Weighted cluster bounds for the two-orbital Kanamori model on the zigzag ladder at n = 2

Spin-½ electrons move on an infinite one-dimensional lattice. Each site i also has a second orbital, labelled i′. The bonds are of two types:
  α (first neighbours): j–(j+1), with t = 1, t′ = 0.5
  β (second neighbours): j–(j+2), with t = −1, t′ = −0.5
Each site has four bonds.

  H = Σ_bonds [−t T_ij − t′ T_i′j′] + Σ_sites [U d_i + U₂ d_i′ + ε′ n_i′ + U′ n_i n_i′ − J_H(2 S_i·S_i′ + (1/2) n_i n_i′ − P_ii′)],

with T_ij = Σ_σ (c†_iσ c_jσ + h.c.), n_i = n_i↑ + n_i↓, d_i = n_i↑ n_i↓, S_i the spin at i and P_ij = c†_i↑ c†_i↓ c_j↓ c_j↑ + h.c. Here U = 4, U₂ = 4, ε′ = 2, U′ = 3.2 and J_H = 0.4. There are n = 2 electrons per site, and e is the ground-state energy per site. How well do clusters of 2 to 4 sites bound e from below?

Bounds are rounded outwards (lower ones down, upper ones up), and levels are rounded down unless marked “about”. Unless stated otherwise, gaps and percentages come from the printed numbers.

Single bonds. Sharing each site's terms equally among its bonds writes H − μ Σ (n_i + n_i′), with μ = 5, as a sum of two-site operators h.
  α, 1 per cell: h = −T_12 − 0.5 T_1′2′ + (d_1 + d_1′ + d_2 + d_2′) + 0.75(n_1 n_1′ + n_2 n_2′) − 0.2(S_1·S_1′ + S_2·S_2′) + 0.1(P_11′ + P_22′) − 0.75(n_1′ + n_2′) − 1.25(n_1 + n_2). With N = 0 to 8 electrons the lowest levels are 0, −2.25, −4.0628, −4.6242, −4.7500, −3.6651, −0.65 − 0.05√949 ≥ −2.1903, −0.25 and 2.
  β, 1 per cell: h = T_12 + 0.5 T_1′2′ + (d_1 + d_1′ + d_2 + d_2′) + 0.75(n_1 n_1′ + n_2 n_2′) − 0.2(S_1·S_1′ + S_2·S_2′) + 0.1(P_11′ + P_22′) − 0.75(n_1′ + n_2′) − 1.25(n_1 + n_2). The levels are 0, −2.25, −4.0628, −4.6242, −4.7500, −3.6651, −0.65 − 0.05√949 ≥ −2.1903, −0.25 and 2.
A cell has ⟨Σ (n_i + n_i′)⟩ = 2, so e ≥ −4.75 − 4.75 + 5 × 2 = 0.5000.

Upper bounds come from trial states. Uncorrelated sites, filled at random so as to minimize just the on-site terms, have energy about 3.9604. A Hartree–Fock state in a tripled cell (local spins up to 0.24 per orbital, a net spin of 0.24 per site, orbital occupations that differ by up to 0.06 on equivalent sites) gives e ≤ 3.5411. Matrix-product states of bond dimension 16, 40 and 100 give e ≤ 3.4609, 3.3825 and 3.3461. A gap is the distance from a lower bound to 3.3461, relative to the energy 3.9604 − 3.3461 = 0.6143 gained over the uncorrelated sites.

Anderson's clusters. Averaging a ground state over the lattice's symmetries keeps its energy and gives equivalent terms equal means. So if a cluster operator h has the same total coefficient, for each type of term, as one cell of H − μ Σ (n_i + n_i′), then e − 2μ = ⟨h⟩, which is at least the lowest level λ of h over all sectors of particle number and Sᶻ. Each bound has its own best μ, and a cluster's means refer to a mixture of the lowest states of h with the right density. The table gives the lower bound on e when each total is shared equally, and when the shares are optimized.
row | sites | shape | bonds | largest sector | equal weights | optimized | gap | seconds
(a) | 0 1 2 | triangle | 2α 1β | 400 | 2.0459 | 2.2426 | 180% | 0.5
(b) | 0 1 2 3 | two triangles | 3α 2β | 4900 | 2.6869 | 2.7635 | 95% | 9

Number the sites as listed, from 1. Row (a) has bonds α 12 23, β 13. In its certificate, at μ = 5.77, h is the sum over rows of the coefficient times the average of the operators.
operators | equal share | mean at equal shares (uncertified) | optimized coefficient, rounded
d_i, total 4:
  d_1, d_3 | 2/3 | 0.27 | 3.32
  d_2 | 1/3 | 0.76 | 0.68
d_i′, total 4:
  d_1′, d_3′ | 2/3 | 0.13 | 4.09
  d_2′ | 1/3 | 0.004 | −0.09
n_i n_i′, total 3:
  n_1 n_1′, n_3 n_3′ | 2/3 | 1.04 | 2.51
  n_2 n_2′ | 1/3 | 0.01 | 0.49
S_i·S_i′, total −0.8:
  S_1·S_1′, S_3·S_3′ | 2/3 | 0.03 | −0.57
  S_2·S_2′ | 1/3 | 0.0002 | −0.23
P_ii′, total 0.4:
  P_11′, P_33′ | 2/3 | −0.02 | 0.35
  P_22′ | 1/3 | −0.11 | 0.05
n_i′, total −3.77:
  n_1′, n_3′ | 2/3 | 1.00 | −3.36
  n_2′ | 1/3 | 0.02 | −0.41
n_i, total −5.77:
  n_1, n_3 | 2/3 | 1.12 | −4.99
  n_2 | 1/3 | 1.75 | −0.78
The terms that leave no choice add −(T_12 + T_23)/2 − 0.5(T_1′2′ + T_2′3′)/2 + T_13 + 0.5 T_1′3′.
With 0, 1, 2, … electrons the lowest levels are about 0.00, −3.50, −6.34, −7.68, −8.74, −9.299, −9.301, −9.290, −8.89, −7.29, −5.33, −2.50, 0.92. The proved minimum gives e ≥ −9.3009 + 5.77 × 2 = 2.2391. A separate certificate, not shown, has less rounded coefficients, and its own minimum over all particle numbers gives 2.2426. Equal weights let ⟨n_1 n_1′⟩ exceed ⟨n_2 n_2′⟩ by 1.03, and the optimum brings both to about 0.82.

Reweighting (a) gains 0.1967, or 15% of its gap at equal weights. By the unrounded bounds of separate runs, reweighting only d_i with d_i′ gives 89% of that gain, only n_i′ with n_i gives 89%, only n_i n_i′ gives 63%, only S_i·S_i′ gives 4% and only P_ii′ gives 2%. Reweighting all but d_i with d_i′ gives 90%, all but n_i′ with n_i gives 93%, all but n_i n_i′ gives 96%, all but S_i·S_i′ gives over 99% and all but P_ii′ gives 99%.

The gap 1.1035 of (a) splits among the terms of H by the difference of their uncertified means:
term | coefficient per site | mean in the bound | in the best trial state | part of the gap
T_ij on α bonds | −1 | 1.2627 | 0.8028 | 0.4599
T_i′j′ on α bonds | −0.5 | 0.5933 | 0.2938 | 0.1498
T_ij on β bonds | 1 | −1.2655 | −0.5612 | 0.7043
T_i′j′ on β bonds | 0.5 | −0.7013 | −0.4573 | 0.1220
d_i | 4 | 0.4082 | 0.5354 | 0.5088
n_i n_i′ | 3 | 0.8174 | 0.6487 | −0.5061
n_i′ | 2 | 0.6676 | 0.5037 | −0.3278
Three smaller terms, not listed, make up −0.0075. These approximate parts add up to 1.1034.

Result: 2.7635 ≤ e ≤ 3.3461, a gap of 95%. The lower bound comes from row (b), by a separate certificate that is not shown. The best mean-field energy found, 3.5411, is too high by 0.1950 to 0.7776.